Weighted Anderson clusters for the spin-½ Heisenberg meta-phenylene chain

Each cell n ∈ ℤ has spins aₙ, bₙ, cₙ, dₙ, fₙ and gₙ of length ½ (ħ = 1), and

H = Σₙ [aₙ·bₙ + bₙ·cₙ + cₙ·fₙ + fₙ·gₙ + aₙ·dₙ + dₙ·gₙ − gₙ·aₙ₊₁].

Bound the ground-state energy per cell, e, by sharing each coupling among its copies in a finite cluster, equally and then optimally.

Gaps and percentage ranges come from the printed, rounded bounds, and the ranges are rounded outwards (lower ends down, upper ends up).

If the translates of K add up to H, then e is at least K's lowest level. All bounds are verified and rounded outwards. On the consecutive sites a₁, b₁, c₁, d₁, f₁, g₁, a₂ (written a₁…a₂), equal shares give

K = a₁·b₁ + b₁·c₁ + c₁·f₁ + f₁·g₁ + a₁·d₁ + d₁·g₁ − g₁·a₂.

The sectors of K begin at −2.920 for total spin ½ (14 multiplets), −2.266 for 3/2 (14), −0.703 for 5/2 (6) and 1.25 for 7/2 (1). So e ≥ −2.920.

On g₁…c₃, equal shares give

K = (1/2) (a₂·b₂ + a₃·b₃ + b₂·c₂ + b₃·c₃) + c₂·f₂ + f₂·g₂ + a₂·d₂ + d₂·g₂ − (1/2) (g₁·a₂ + g₂·a₃).

The lowest sectors of K begin at −2.895 for total spin 0 (42 multiplets), −2.93404 for 1 (90), −2.515 for 2 (75) and −1.781 for 3 (35). So e ≥ −2.935.

The lowest multiplet has ⟨a₂·b₂⟩ = −0.419 and ⟨a₃·b₃⟩ = −0.462; ⟨b₂·c₂⟩ = −0.42 and ⟨b₃·c₃⟩ = −0.53; ⟨g₁·a₂⟩ = 0.163 and ⟨g₂·a₃⟩ = 0.131. To first order, moving part of a positive coupling to a copy with a higher mean, or of a negative coupling to a copy with a lower mean, raises the level. Optimizing and rounding gives

K = 0.982 a₂·b₂ + 0.018 a₃·b₃ + 0.989 b₂·c₂ + 0.011 b₃·c₃ + c₂·f₂ + f₂·g₂ + a₂·d₂ + d₂·g₂ − 0.494 g₁·a₂ − 0.506 g₂·a₃.

The lowest sectors of K begin at −2.881 for total spin 0, −2.8864 for 1, −2.867 for 2 and −2.220 for 3. So e ≥ −2.887.

Matrix-product states of bond dimension χ give e ≤ −2.399 (χ = 2), −2.820 (χ = 4), −2.8697 (χ = 8) and −2.8706 (χ = 16 to 48). For 13 of the 35 clusters tried, picked by their results, the table has the lower bound with equal shares, that level's total spin, and the bound with optimized shares. A gap is the distance to −2.8706 as a fraction of |e| ≈ 2.8706.

cluster | spins | states | equal shares | total spin | gap | optimized | gap | time
a₁…a₂ | 7 | 128 | −2.920 | ½ | 1.7% | −2.920 | 1.7% | 0.02 s
g₁…a₃ | 8 | 256 | −2.887 | 1 | 0.57% | −2.887 | 0.57% | 0.02 s
a₁…c₂ | 9 | 512 | −2.955 | ½ | 2.9% | −2.920 | 1.7% | 0.09 s
b₁…d₂ | 9 | 512 | −3.047 | ½ | 6.1% | −2.997 | 4.4% | 0.05 s
c₁…f₂ | 9 | 512 | −3.047 | ½ | 6.1% | −2.997 | 4.4% | 0.06 s
d₁…g₂ | 9 | 512 | −2.931 | ½ | 2.1% | −2.917 | 1.6% | 0.05 s
f₁…a₃ | 9 | 512 | −3.051 | ½ | 6.3% | −2.887 | 0.57% | 0.07 s
g₁…b₃ | 9 | 512 | −3.051 | ½ | 6.3% | −2.887 | 0.57% | 0.07 s
g₁…c₃ | 10 | 1024 | −2.935 | 1 | 2.2% | −2.887 | 0.57% | 0.08 s
c₁…a₃ | 11 | 2048 | −3.025 | ½ | 5.4% | −2.886 | 0.54% | 0.2 s
b₁…a₃ | 12 | 4096 | −2.938 | 0 | 2.3% | −2.885 | 0.50% | 0.2 s
a₁…a₃ | 13 | 8192 | −2.896 | ½ | 0.88% | −2.8762 | 0.20% | 0.5 s
g₁…a₄ | 14 | 16384 | −2.882 | 1 | 0.40% | −2.8736 | 0.10% | 1 s

So −2.8736 ≤ e ≤ −2.8706. The lower bound comes from the row g₁…a₄, whose shares are listed below. The cluster b₁…d₂, which cuts a₁·b₁, a₁·d₁ on the left and c₂·f₂, d₂·g₂ on the right, leaves an optimized gap of 0.1264, which is 7.7 times the 0.0164 of f₁…a₃, which cuts c₁·f₁, d₁·g₁ on the left and a₃·b₃, a₃·d₃ on the right. On c₁…a₃ optimizing gains 0.139. With the rest kept equal, reweighting cₙ·fₙ, fₙ·gₙ and dₙ·gₙ alone recovers over 99.9% of the unrounded gain; gₙ·aₙ₊₁ alone, 8% (separate gains need not add up).

On g₁…a₄, the rounded shares below, listed from left to right, prove e ≥ −2.8736. At the optimum, some state of the lowest level gives all copies of a term one mean. The means are uncertified.

term | copies' means at equal shares | new shares | common mean at the optimum | trial state
aₙ·bₙ | −0.45, −0.45 | 0.31, 0.69 | −0.450 | −0.452
bₙ·cₙ | −0.47, −0.46 | 0.41, 0.59 | −0.467 | −0.468
cₙ·fₙ | −0.46, −0.47 | 0.59, 0.41 | −0.467 | −0.468
fₙ·gₙ | −0.45, −0.45 | 0.69, 0.31 | −0.450 | −0.452
aₙ·dₙ | −0.45, −0.46 | 0.4, 0.6 | −0.456 | −0.456
dₙ·gₙ | −0.46, −0.45 | 0.6, 0.4 | −0.456 | −0.456
gₙ·aₙ₊₁ | 0.16, 0.09, 0.16 | −0.17, −0.66, −0.17 | 0.126 | 0.121

The classical energy is −1.75, so fluctuations deepen it by 64.0 to 64.3%. Linear spin-wave theory gives −2.6604, above [−2.8736, −2.8706].

With coupling J on gₙ·aₙ₊₁, the cluster g₁…c₃ has these rounded best shares. The upper bounds use χ ≤ 16.

J | equal-share bound | shares of aₙ·bₙ | bₙ·cₙ | gₙ·aₙ₊₁ | e ≥ | e ≤
−0.25 | −2.854 | 1, 0 | 1, 0 | −0.125, −0.125 | −2.8094 | −2.8078
−0.5 | −2.873 | 1, 0 | 1, 0 | −0.25, −0.25 | −2.8272 | −2.8217
−1.5 | −3.016 | 1, 0 | 1, 0 | −0.75, −0.75 | −2.968 | −2.939
−2 | −3.109 | 1, 0 | 1, 0 | −1, −1 | −3.061 | −3.022